Coupled CH₃ tops in 2,4-dimethyloxazole

In 2,4-dimethyloxazole (SMILES Cc1coc(C)n1), top 1 is a CH₃ on C and top 2 a CH₃ on C, with top 1 nearer to the O atom. Let φᵢ be top i's angle from the potential's minimum, right-handed about the bond that points out to it. With pᵢ = −i∂/∂φᵢ, yᵢ = 1 − cos 3φᵢ and sᵢ = sin 3φᵢ, the model on the torus is, in cm⁻¹,

H = 5.48p₁² + 5.51p₂² − 0.45p₁p₂ + 106y₁ + 205y₂ − y₁y₂ + s₁s₂.

The potential was fitted to MP2/def2-TZVP energies of relaxed structures (rms error 7 cm⁻¹), and the kinetic terms come from the moments of inertia; the rounded numbers define H. Each pᵢ is conserved modulo 3. Let E(σ₁,σ₂) be the lowest level with pᵢ ≡ σᵢ, and bound E(0,0), E(1,0), E(0,1), E(1,1) and E(1,−1) well enough to order them. All claims are about this model, not about experiment.

Bounds, including derived ones and the separated tops' levels, are rounded outwards (lower ones down, upper ones up), unless marked ≈. The percentage comes from the printed numbers.

First separate the tops, using −0.45p₁p₂ ≥ −0.225(p₁² + p₂²), −y₁y₂ ≥ −0.5(y₁² + y₂²) and s₁s₂ ≥ −0.5(s₁² + s₂²), with y² = 2y − s². Then H ≥ h₁ + h₂, with h₁ = 5.255p₁² + 105y₁ and h₂ = 5.285p₂² + 204y₂. Plane waves with a bounded tail give their two lowest levels from below: h₁ has 46.564 and 134.267 for σ = 0, and 46.698 and 131.225 for σ = ±1; h₂ has 66.527 and 192.793 for σ = 0, and 66.536 and 192.484 for σ = ±1. The sum of the two tops' lowest levels bounds a sector's lowest level. The smaller sum with one top excited, β, bounds its next level.

sector | separable bound | β
(0,0) | 113.091 | 200.794
(1,0) | 113.225 | 197.752
(0,1) | 113.1 | 200.803
(1,1) | 113.234 | 197.761
(1,−1) | 113.234 | 197.761

Against the upper bound E(0,0) ≤ 115.667940 found below, this is 2.58 too low (2.2% of E(0,0), in 400 ms), whereas the product state closest to the last Ritz vector below gives E(0,0) ≤ 115.696, 0.028 higher. Switching on one coupling at a time (uncertified), −0.45p₁p₂ moves the level by −0.021 and leaves a slack of 2.2; −y₁y₂ moves the level by −0.043 and leaves a slack of 0.080; s₁s₂ moves the level by −0.00039 and leaves a slack of 0.30.

In waves with pᵢ = σᵢ + 3kᵢ, the diagonal is the kinetic energy plus 310, and the elements for a step in (p₁, p₂) are −52.5 for ±(3, 0), −102 for ±(0, 3) and −0.5 for ±(3, 3). Keep |kᵢ| ≤ M. The Ritz vector's mean and variance, evaluated exactly, go into Temple's inequality with β. In the table it first beats the separable bound at M = 3, where it is 115.6853 − 15.675/(200.794 − 115.6853) ≈ 115.501 for E(0,0). Differences between sectors are taken before the levels' bounds are rounded.

M | E(0,0) | E(1,0) − E(0,0) | E(0,1) − E(0,0) | E(1,1) − E(1,−1) | time
1 | [54, 135] | [−87, 82] | [−84, 83] | [−97, 97] | 9 ms
2 | [110.8, 116.6] | [−7, 7] | [−8, 7] | [−9, 9] | 20 ms
3 | [115.50, 115.69] | [−0.05, 0.35] | [−0.31, 0.22] | [−0.37, 0.37] | 40 ms
4 | [115.6658, 115.6681] | [0.1532, 0.1580] | [0.0054, 0.0133] | [−0.006, 0.006] | 50 ms
5 | [115.667927, 115.667941] | [0.15568, 0.15571] | [0.010717, 0.010770] | [−6.1×10⁻⁵, 2.3×10⁻⁵] | 80 ms
6 | [115.667939, 115.667940] | [0.15569, 0.15570] | [0.010755, 0.010756] | [−1.907×10⁻⁵, −1.877×10⁻⁵] | 100 ms
7 | [115.667939, 115.667940] | [0.15569, 0.15570] | [0.010755, 0.010756] | [−1.8920×10⁻⁵, −1.8919×10⁻⁵] | 100 ms

The sign of E(1,0) − E(0,0) is fixed at M = 4, the sign of E(0,1) − E(0,0) is fixed at M = 4 and the sign of E(1,1) − E(1,−1) is fixed at M = 6. The last row's bounds also put E(1,0) − E(0,1) in [0.14493, 0.14494] and E(1,1) − E(1,0) in [0.010741, 0.010742], so the order in 2,4-dimethyloxazole is E(0,0) < E(0,1) < E(1,0) < E(1,1) < E(1,−1). The splitting E(1,0) − E(0,0) is 4.6674 to 4.6678 GHz. For independent tops the splittings would add; here the mean of E(1,±1) departs from that by an amount in [−4.94×10⁻⁶, −4.93×10⁻⁶]. Alone, and uncertified, −0.45p₁p₂ would make E(1,1) − E(1,−1) equal to −1.8×10⁻⁵, and s₁s₂ to −2.6×10⁻¹².

Gaps and ratios use the printed bounds unless stated. Intermediate decimals and uncertified values are each rounded from full precision. The conclusions use the row M = 7.